Casimir inequalities for the spin-(½, 5/2, 5/2) Heisenberg chain with pendant triangles

Each cell n ∈ ℤ has spins aₙ, bₙ and cₙ of lengths ½, 5/2 and 5/2 (ħ = 1), and

H = Σₙ [2 aₙ·aₙ₊₁ + aₙ·bₙ + aₙ·cₙ + bₙ·cₙ].

Bound the ground-state energy per cell, e, in exact rationals by adding angular momenta.

Bounds are rounded outwards (lower ones down, upper ones up). The gap and percentages come from the printed bounds.

Averaged over n, let x = ⟨aₙ·aₙ₊₁⟩, y = ⟨aₙ·bₙ + aₙ·cₙ⟩/2 and z = ⟨bₙ·cₙ⟩, so that e = 2x + 2y + z. A block here is two groups of spins, with one coupling inside each and one between them. The pairs in a group of total length A add up to [A(A + 1) − Σs(s + 1)]/2, and groups of lengths A ≥ B have a scalar product in [−B(A + 1), AB]. A block's lowest level, averaged over its images under the lattice's symmetries, is a linear inequality on the means, and a linear program combines these.

Single bonds give x ≥ −3/4, y ≥ −7/4 and z ≥ −35/4, so e ≥ −3/2 − 7/2 − 35/4 = −55/4 = −13.75.

Blocks of three spins:
- a₂·(a₁ + a₃) ≥ −½×(1 + 1), so x ≥ −1/2 (the last optimum had −3/4).
- (a₁ + b₁ + c₁)² ≥ 3/4 (spin ½ or more) puts its three pairs' sum at or above (3/4 − 3/4 − 2×35/4)/2, so 2y + z ≥ −35/4 (was −49/4).
Then e = 2x + (2y + z) ≥ −1 − 35/4 = −39/4 = −9.75. An optimal point is x = −1/2, y = −1/2, z = −31/4. Such blocks of four, five or six gain nothing in x, y and z alone.

All two-group blocks of up to six among seven consecutive spins (ordered a₁, b₁, c₁, a₂, …), with 10 unknowns, stay at −39/4.

From above, take products of blocks in which two groups at full length are coupled to their least total spin. The projection theorem gives the moments, and a bond between blocks has their product. Periods of 1, 2 and 3 cells were searched.
- Single spins, repeated every two cells: point a₁, c₁, b₂ up and b₁, a₂, c₂ down. Then x = −1/4, y = (−2×5/4 + 2×5/4)/4 = 0 and z = −25/4, so e ≤ −27/4 = −6.75.
- Pairs, repeated every two cells: couple a₁ with a₂ to a singlet, so that ⟨a₁·a₂⟩ = −3/4; couple b₁ with c₁ to a singlet, so that ⟨b₁·c₁⟩ = −35/4; likewise b₂ with c₂. Then x = (−3/4 + 0)/2 = −3/8, y = 0 and z = −35/4, so e ≤ −19/2 = −9.5.
- Up to five spins: nothing lower was found.

Numerically, weighted clusters of 7 spins certify e ≥ −9.75001 (0.07 s for the best cluster tried), and a matrix-product state of bond dimension 32 certifies e ≤ −9.634 (5 s). The gap between the rational bounds −39/4 and −19/2 is 0.250, about 2.6% of |e| ≈ 9.634.

The matrix-product state has x = −0.442, y = 0.000 and z = −8.750 (uncertified). Its excess over −39/4, which includes its own error, is the sum of each inequality's slack times its multiplier:

inequality | slack | multiplier | product
x ≥ −1/2 | 0.058 | 2 | 0.116
2y + z ≥ −35/4 | 0.000 | 1 | 0.000

These products, from the rounded means, add up to 0.116.